Completing the square for a sextic-plus-octic potential in three dimensions

(a) A particle in three dimensions has H = −∇² + V with V = r⁸/2 − r⁶/2 (ħ²/2m = 1). E₀ is its lowest energy. Bound E₀ from below by factorizing H, and from above by a trial state.
(b) As in (a), with V = r⁸ − r⁶/2.
(c) As in (a), with V = 4r⁸ − r⁶/2.

Bounds are rounded outwards (lower ones down, upper ones up). Gaps, and the percentages by which bounds miss, come from the rounded numbers as printed.

(a) The ground state has no node, so work among radial states. Here ∇²ψ = ψ″ + 2ψ′/r, with weight r².

For real W(r), integrating ‖ψ′ + Wψ‖² by parts gives H = A†A + U, with A = d/dr + W and U = V + div W − W², where div W = W′ + 2W/r (it is enough to treat ψ that vanish near r = 0). As A†A ≥ 0, E₀ ≥ inf U, and a number lies under U if the difference can be written with no negative term.

With W = ar, U = r⁸/2 − r⁶/2 − a²r² + 3a, and inf U is largest near a = 1.21. For W = r,
  div W = 3 and W² = r²
  U = r⁸/2 − r⁶/2 − r² + 3
  U − 15/8 = r⁸/2 − r⁶/2 − r² + 9/8 = r²(r² − 1)²(r²/2 + 1/2) + (1/2)(r² − 3/2)² ≥ 0
so E₀ ≥ 15/8 > 1.87.

Upper bound. The mean energy of any trial state is at least E₀. The state ψ = e^(−ar²/2) has ⟨rⁿ⁺²⟩/⟨rⁿ⟩ = (n + 3)/(2a), and kinetic energy 3a/2. So ⟨H⟩ = 3a/2 + 945/(32a⁴) − 105/(16a³), which has a minimum near a = 2.19, and a = 2 gives E₀ ≤ 3 + 945/512 − 105/128 = 2061/512 < 4.03.

A more flexible state does better. Take ψ = (1 + r²)φ with φ = e^(−3r²/2), so that ψ′/φ = −3r³ − r. Averaging over the normalized φ², ⟨rⁿ⁺²⟩/⟨rⁿ⟩ = (n + 3)/6, so ⟨r²⟩ = 1/2, ⟨r⁴⟩ = 5/12, ⟨r⁶⟩ = 35/72, ⟨r⁸⟩ = 35/48, ⟨r¹⁰⟩ = 385/288 and ⟨r¹²⟩ = 5005/1728. Then
  norm = ⟨r⁴ + 2r² + 1⟩ = 5/12 + 1 + 1 = 29/12
  kinetic = ⟨9r⁶ + 6r⁴ + r²⟩ = 35/8 + 5/2 + 1/2 = 59/8
  potential = ⟨r¹²/2 + r¹⁰/2 − r⁸/2 − r⁶/2⟩ = 5005/3456 + 385/576 − 35/96 − 35/144 = 5215/3456
and E₀ ≤ (59/8 + 5215/3456)/(29/12) = 30703/8352 < 3.68.

So 1.87 ≤ E₀ ≤ 3.68, a gap of 51% of the zero-point energy (3.58). Numerically (uncertified) E₀ ≈ 3.525. On the same scale the lower bound misses it by 46%, and the upper bounds 4.03 and 3.68 by 14% and 4.3%. In the numerical state, ⟨A†A⟩ makes up 48% of E₀ − 15/8 and ⟨U − 15/8⟩ the other 52%.

(b) With W = ar, U = r⁸ − r⁶/2 − a²r² + 3a, and inf U is largest near a = 1.53. For W = 3r/2,
  div W = 9/2 and W² = 9r²/4
  U = r⁸ − r⁶/2 − 9r²/4 + 9/2
  U − 8/3 = r⁸ − r⁶/2 − 9r²/4 + 11/6 = (r² − 1)²(r⁴ + 17r²/12 + 11/6) + r⁶/12 ≥ 0
so E₀ ≥ 8/3 > 2.66.

Upper bound. The state ψ = e^(−ar²/2) has ⟨rⁿ⁺²⟩/⟨rⁿ⟩ = (n + 3)/(2a), and kinetic energy 3a/2. So ⟨H⟩ = 3a/2 + 945/(16a⁴) − 105/(16a³), which has a minimum near a = 2.62, and a = 3 gives E₀ ≤ 9/2 + 35/48 − 35/144 = 359/72 < 4.99.

A more flexible state does better. Take ψ = (1 + 3r²/2)φ with φ = e^(−15r²/8), so that ψ′/φ = −45r³/8 − 3r/4. Averaging over the normalized φ², ⟨rⁿ⁺²⟩/⟨rⁿ⟩ = 2(n + 3)/15, so ⟨r²⟩ = 2/5, ⟨r⁴⟩ = 4/15, ⟨r⁶⟩ = 56/225, ⟨r⁸⟩ = 112/375, ⟨r¹⁰⟩ = 2464/5625 and ⟨r¹²⟩ = 64064/84375. Then
  norm = ⟨9r⁴/4 + 3r² + 1⟩ = 3/5 + 6/5 + 1 = 14/5
  kinetic = ⟨2025r⁶/64 + 135r⁴/16 + 9r²/16⟩ = 63/8 + 9/4 + 9/40 = 207/20
  potential = ⟨9r¹²/4 + 15r¹⁰/8 − r⁸/2 − r⁶/2⟩ = 16016/9375 + 308/375 − 56/375 − 28/225 = 63448/28125
and E₀ ≤ (207/20 + 63448/28125)/(14/5) < 4.51.

So 2.66 ≤ E₀ ≤ 4.51, a gap of 42% of the zero-point energy (4.39). Numerically (uncertified) E₀ ≈ 4.380. On the same scale the lower bound misses it by 39%, and the upper bounds 4.99 and 4.51 by 14% and 3.0%. In the numerical state, ⟨A†A⟩ makes up 35% of E₀ − 8/3 and ⟨U − 8/3⟩ the other 65%.

(c) With W = ar, U = 4r⁸ − r⁶/2 − a²r² + 3a, and inf U is largest near a = 2.16. For W = 2r,
  div W = 6 and W² = 4r²
  U = 4r⁸ − r⁶/2 − 4r² + 6
  U − 320/81 = 4r⁸ − r⁶/2 − 4r² + 166/81 = (r² − 2/3)²(4r⁴ + 29r²/6 + 83/18) + r⁴/18 ≥ 0
so E₀ ≥ 320/81 > 3.95.

Upper bound. The state ψ = e^(−ar²/2) has ⟨rⁿ⁺²⟩/⟨rⁿ⟩ = (n + 3)/(2a), and kinetic energy 3a/2. So ⟨H⟩ = 3a/2 + 945/(4a⁴) − 105/(16a³), which has a minimum near a = 3.57, and a = 4 gives E₀ ≤ 6 + 945/1024 − 105/1024 = 873/128 < 6.83.

A more flexible state does better. Take ψ = (1 + 2r²)φ with φ = e^(−5r²/2), so that ψ′/φ = −10r³ − r. Averaging over the normalized φ², ⟨rⁿ⁺²⟩/⟨rⁿ⟩ = (n + 3)/10, so ⟨r²⟩ = 3/10, ⟨r⁴⟩ = 3/20, ⟨r⁶⟩ = 21/200, ⟨r⁸⟩ = 189/2000, ⟨r¹⁰⟩ = 2079/20000 and ⟨r¹²⟩ = 27027/200000. Then
  norm = ⟨4r⁴ + 4r² + 1⟩ = 3/5 + 6/5 + 1 = 14/5
  kinetic = ⟨100r⁶ + 20r⁴ + r²⟩ = 21/2 + 3 + 3/10 = 69/5
  potential = ⟨16r¹² + 14r¹⁰ + 2r⁸ − r⁶/2⟩ = 27027/12500 + 14553/10000 + 189/1000 − 21/400 = 93849/25000
and E₀ ≤ (69/5 + 93849/25000)/(14/5) < 6.27.

So 3.95 ≤ E₀ ≤ 6.27, a gap of 38% of the zero-point energy (6.12). Numerically (uncertified) E₀ ≈ 6.122. On the same scale the lower bound misses it by 35%, and the upper bounds 6.83 and 6.27 by 12% and 2.4%. In the numerical state, ⟨A†A⟩ makes up 40% of E₀ − 320/81 and ⟨U − 320/81⟩ the other 60%.